Bounds from closed walks for the Hubbard model on the hyperhoneycomb lattice at n = 1

Spin-½ electrons move on an infinite three-dimensional lattice with sites A, B, C and D in each cell. Each cell's bonds, with the far end's cell offset in brackets, are of two types:
  α (zigzag chains): A–B, C–D, B–A(1,0,0), D–C(0,1,0), with t = 1
  β (between chains): B–C, D–A(0,0,1), with t = 1.5
Each site has three bonds.

  H = −Σ_bonds t T_ij + Σ_sites U d_i,

with T_ij = Σ_σ (c†_iσ c_jσ + h.c.), n_i = n_i↑ + n_i↓ and d_i = n_i↑ n_i↓. Here U = 4. There is n = 1 electron per site, and e is the ground-state energy per site. What do closed walks prove about e and ⟨d⟩?

Bounds are rounded outwards (lower ones down, upper ones up). Gaps come from the printed bounds, as does the percentage after “at least”, which is rounded down.

The Langer–Mattis bound. The lattice is bipartite, with A and C on one side and B and D on the other, so averaging over particle–hole conjugation makes every ⟨n_iσ⟩ = ½. Then b_iσ = (2n_i,−σ − 1)c_iσ has {b, b†} = 1 and ⟨{c, b†}⟩ = 0, so c and b obey Pauli's principle as two orbitals would. Since d = (c†b + b†c)/4 + n_σ/2, H is quadratic in them apart from U/4 per site, and a level ε of the hopping matrix gives the block [[ε, 0.5], [0.5, 0]] for each spin. Filling the negative levels gives
  e ≥ 1 − avg √(ε² + 1),
where avg is the mean over that matrix's spectrum. The Fermi sea in a staggered magnetic field ±Δ has ⟨d_i⟩ = ¼ − m_i², m_i being its staggered shift of ⟨n_i↑⟩. With |U|m² ≥ 2Δm − Δ²/|U|,
  e ≤ 1 + Δ²/4 − avg √(ε² + Δ²).

At wave vector k the levels solve ε⁴ − (8.5 + 2 cos k₁ + 2 cos k₂)ε² + 9.0625 + 4 cos k₁ + 4 cos k₂ − 4.5 cos k₃ + 2 cos(k₁ + k₂) − 4.5 cos(k₁ − k₃) + 2 cos(k₁ − k₂) − 4.5 cos(k₂ − k₃) − 4.5 cos(k₁ + k₂ − k₃) = 0. Let w count the walks of j steps to each site, weighted by the product of their t. Then Σw², averaged over the start, is M_2j = avg ε^2j.
  From A (and likewise B, C and D), by j:
    1: 1.5 on D(0,0,−1); 1 on B(−1,0,0), B. Σw² = 4.25.
    2: 4.25 on A; 1.5 on C(−1,0,0), C(0,0,−1), C, C(0,1,−1); 1 on A(−1,0,0), A(1,0,0). Σw² = 29.0625.
    3: 9.375 on D(0,0,−1); 7.5 on B(−1,0,0), B; 2.25 on B(0,0,−1), B(0,1,−1); 1.5 on D(−1,−1,0), D(−1,0,−1), D(−1,0,0), D(0,−1,−1), D(0,−1,0), D, D(0,1,−1), D(1,0,−1); 1 on B(−2,0,0), B(1,0,0). Σw² ≈ 230.52.
    4: 29.0625 on A; 14.25 on 4 sites; 10.75 on A(−1,0,0), A(1,0,0); 2.25 on 10 sites; 1.5 on 12 sites; 1 on A(−2,0,0), A(2,0,0). Σw² ≈ 1967.6.
Carried on to j = 6, this gives M_2 = 4.25, M_4 = 29.0625, M_6 ≈ 230.52, M_8 ≈ 1967.6, M_10 ≈ 17659 and M_12 ≈ 164850. Numbers marked ≈ are rounded from exact fractions, which the later steps use.

In x = ε², the square root has negative even derivatives and positive odd ones. So Gauss's quadrature overestimates its mean, and Radau's, with an extra node at x = 0, underestimates it.
  One Gauss node, at M_2: e ≥ 1 − √(4.25 + 1) ≥ −1.2913.
  One Radau node, at M_4/M_2 = 465/68 with weight M_2²/M_4 = 289/465, and Δ = 1.3: 1 + 0.4225 − (176/465) × 1.3 − (289/465)√(465/68 + 1.69) gives e ≤ −0.8845.
More nodes are zeros of the orthogonal polynomials P_(j+1) = εP_j − a_j P_(j−1), with a_j = 4.25, 44/17, 2161/748, 61472/23771, ≈4.1091, ≈2.4164. An equation with ≈ has rounded coefficients, and the nodes solve the exact one. Each sum is of weight × square root, and its bound is certified from unrounded values.
  Gauss, to M_6: 176x² − 1712x + 2161 = 0 at 1.49072 and 8.23655; 0.59097 × 1.57820 + 0.40903 × 3.03917 ≈ 2.17578, so e ≥ −1.1758.
  Radau, to M_8, Δ = 1.19: x² − 12.313x + 29.962 ≈ 0 at 3.33847 and 8.97481; 0.22339 × 1.19000 + 0.48257 × 2.18050 + 0.29404 × 3.22349 ≈ 2.26591, so e ≤ −0.9118.
  Gauss, to M_10: x³ − 16.422x² + 69.933x − 50.454 ≈ 0 at 0.90204, 5.68952 and 9.83087; 0.44527 × 1.37914 + 0.38759 × 2.58641 + 0.16714 × 3.29103 ≈ 2.16662, so e ≥ −1.1667.
  Radau, to M_12, Δ = 1.15: x³ − 18.839x² + 99.687x − 122.85 ≈ 0 at 1.76725, 6.70746 and 10.36410; 0.13165 × 1.15000 + 0.39730 × 1.75777 + 0.36486 × 2.83372 + 0.10619 × 3.41857 ≈ 2.24669, so e ≤ −0.9160.
Walks of 16 steps give −1.1652 ≤ e ≤ −0.9166, and of 24 steps give −1.1648 ≤ e ≤ −0.9167, and of 32 steps give −1.1648 ≤ e ≤ −0.9168, in <0.1 s. By Radau's rule the lower formula is at most −1.1647.

Anderson's bound instead spreads one cell of H − μN over equivalent terms of an operator h on the sites A001 B001 C001 D100 A101 B101, numbered from 1, and takes its lowest level over all particle numbers. Sites are named by position, so B100 is site B of cell (1,0,0). The best weights, at μ = 2, round to
  h = −1.9(T_12 + T_56)/2 − 2.1 T_25 − 3(T_23 + T_45)/2 − 0.16(d_1 + d_6)/2 + 14.36(d_2 + d_5)/2 + 1.8(d_3 + d_4)/2 + 0.08(n_1 + n_6)/2 − 7.18(n_2 + n_5)/2 − 0.9(n_3 + n_4)/2.
With 0, 1, 2, … electrons the lowest levels are about 0.00, −6.22, −10.61, −11.91, −12.992, −13.004, −13.022, −13.004, −12.992, −11.91, −10.61, −6.22, 0.00. The proved minimum gives e ≥ [−13.0220 + 2 × 4]/4 = −1.2555.
Below, U varies, and the best bounds' gap is relative to |upper bound|.
U | Langer–Mattis | cluster | upper bound | gap
1 | −1.6313 | −1.8241 | −1.6023 | 1.8%
2 | −1.4462 | −1.6113 | −1.3533 | 6.9%
4 | −1.1648 | −1.2555 | −0.9168 | 27%
8 | −0.8139 | −0.7846 | −0.5105 | 54%
16 | −0.4852 | −0.4001 | −0.2628 | 52%
The cluster is better at U = 8 and 16. At large U the two formulas tend to −8.5/|U| and −4.25/|U|.

At U = 4, a matrix-product state of bond dimension 120 on independent rods improves the upper bound to −0.9630, so at least 18% of the gap between the two 32-step bounds lies on the upper side. Thus −1.1648 ≤ e ≤ −0.9630. The lower bound comes from walks of 32 steps, by a separate certificate that is not shown. Since e is concave in U with slope ⟨d⟩, the chord to U = 16 gives ⟨d⟩ ≥ (−0.4001 + 0.9630)/12 ≥ 0.046, and that to U = 1 gives ⟨d⟩ ≤ (−0.9630 + 1.6313)/3 ≤ 0.223. Uncertified, the lower formula's slope is 0.118, and the best trial state has 0.130.